IMS localization for one electron and a row of nuclei

(a) One electron has H = −∇² − Σ2Zᵢ/rᵢ in Rydberg units, with fixed charges Z = (2, 3, 3) on a line at x = (0, 4, 12). Enclose its lowest energy E₀, without the nuclei's repulsion.
(b) As in (a), with x = (0, 6, 18).
(c) As in (a), with x = (0, 16, 48).

Bounds are rounded outwards (lower ones down, upper ones up), and each ramp's cost is rounded up. Percentage gaps come from the rounded numbers as printed.

(a) Sharing the kinetic energy in proportion to the charges gives the united atom's energy. The united atom gives E₀ ≥ −(2 + 3 + 3)² = −64. To use the distances, write H = ΣJHJ − Σ|∇J|² for cut-offs J on overlapping slabs, with ΣJ² = 1. A cosine ramp of width w costs π²/(4w²) < 5/(2w²), and a slab pays for its narrower ramp. With the kinetic energy a slab's own nucleus gives at least −Z², and each other one at least −2Z over its distance from the slab.

With the ramps on [3/2, 3] and [6, 15/2], the slabs give
  around x = 0: −4 − 6 − 2/3 − 10/9 = −106/9 > −11.8
  around x = 4: −9 − 8/3 − 4/3 − 10/9 = −127/9 > −14.2
  around x = 12: −9 − 2/3 − 3 − 10/9 = −124/9 > −13.8
and E₀ is at least the least of these.

The 1s state of charge Z has ⟨1/r⟩ = 1/R − (1/R + Z)e^(−2ZR) about a point at distance R. The 1s state at x = 4 gives E₀ ≤ −9 − 1 + 13e^(−24) − 3/4 + 75e^(−48)/4 < −10.7.

So −14.2 ≤ E₀ ≤ −10.7, a gap of 33% of the upper bound's size.

(b) The united atom gives E₀ ≥ −(2 + 3 + 3)² = −64.

With the ramps on [3, 5] and [10, 12], the slabs give
  around x = 0: −4 − 6 − 6/13 − 5/8 = −1153/104 > −11.09
  around x = 6: −9 − 4/3 − 1 − 5/8 = −287/24 > −11.96
  around x = 18: −9 − 2/5 − 3/2 − 5/8 = −461/40 > −11.53
and E₀ is at least the least of these.

The 1s state at x = 6 gives E₀ ≤ −9 − 2/3 + 38e^(−36)/3 − 1/2 + 37e^(−72)/2 < −10.16.

So −11.96 ≤ E₀ ≤ −10.16, a gap of 18% of the upper bound's size.

(c) The united atom gives E₀ ≥ −(2 + 3 + 3)² = −64.

With the ramps on [10, 14] and [27, 31], the slabs give
  around x = 0: −4 − 3 − 3/17 − 5/32 = −3989/544 > −7.34
  around x = 16: −9 − 2/5 − 6/17 − 5/32 = −26953/2720 > −9.91
  around x = 48: −9 − 4/27 − 6/11 − 5/32 = −93613/9504 > −9.85
and E₀ is at least the least of these.

The 1s state at x = 16 gives E₀ ≤ −9 − 1/4 + 49e^(−96)/4 − 3/16 + 291e^(−192)/16 < −9.43.

So −9.91 ≤ E₀ ≤ −9.43, a gap of 5.1% of the upper bound's size.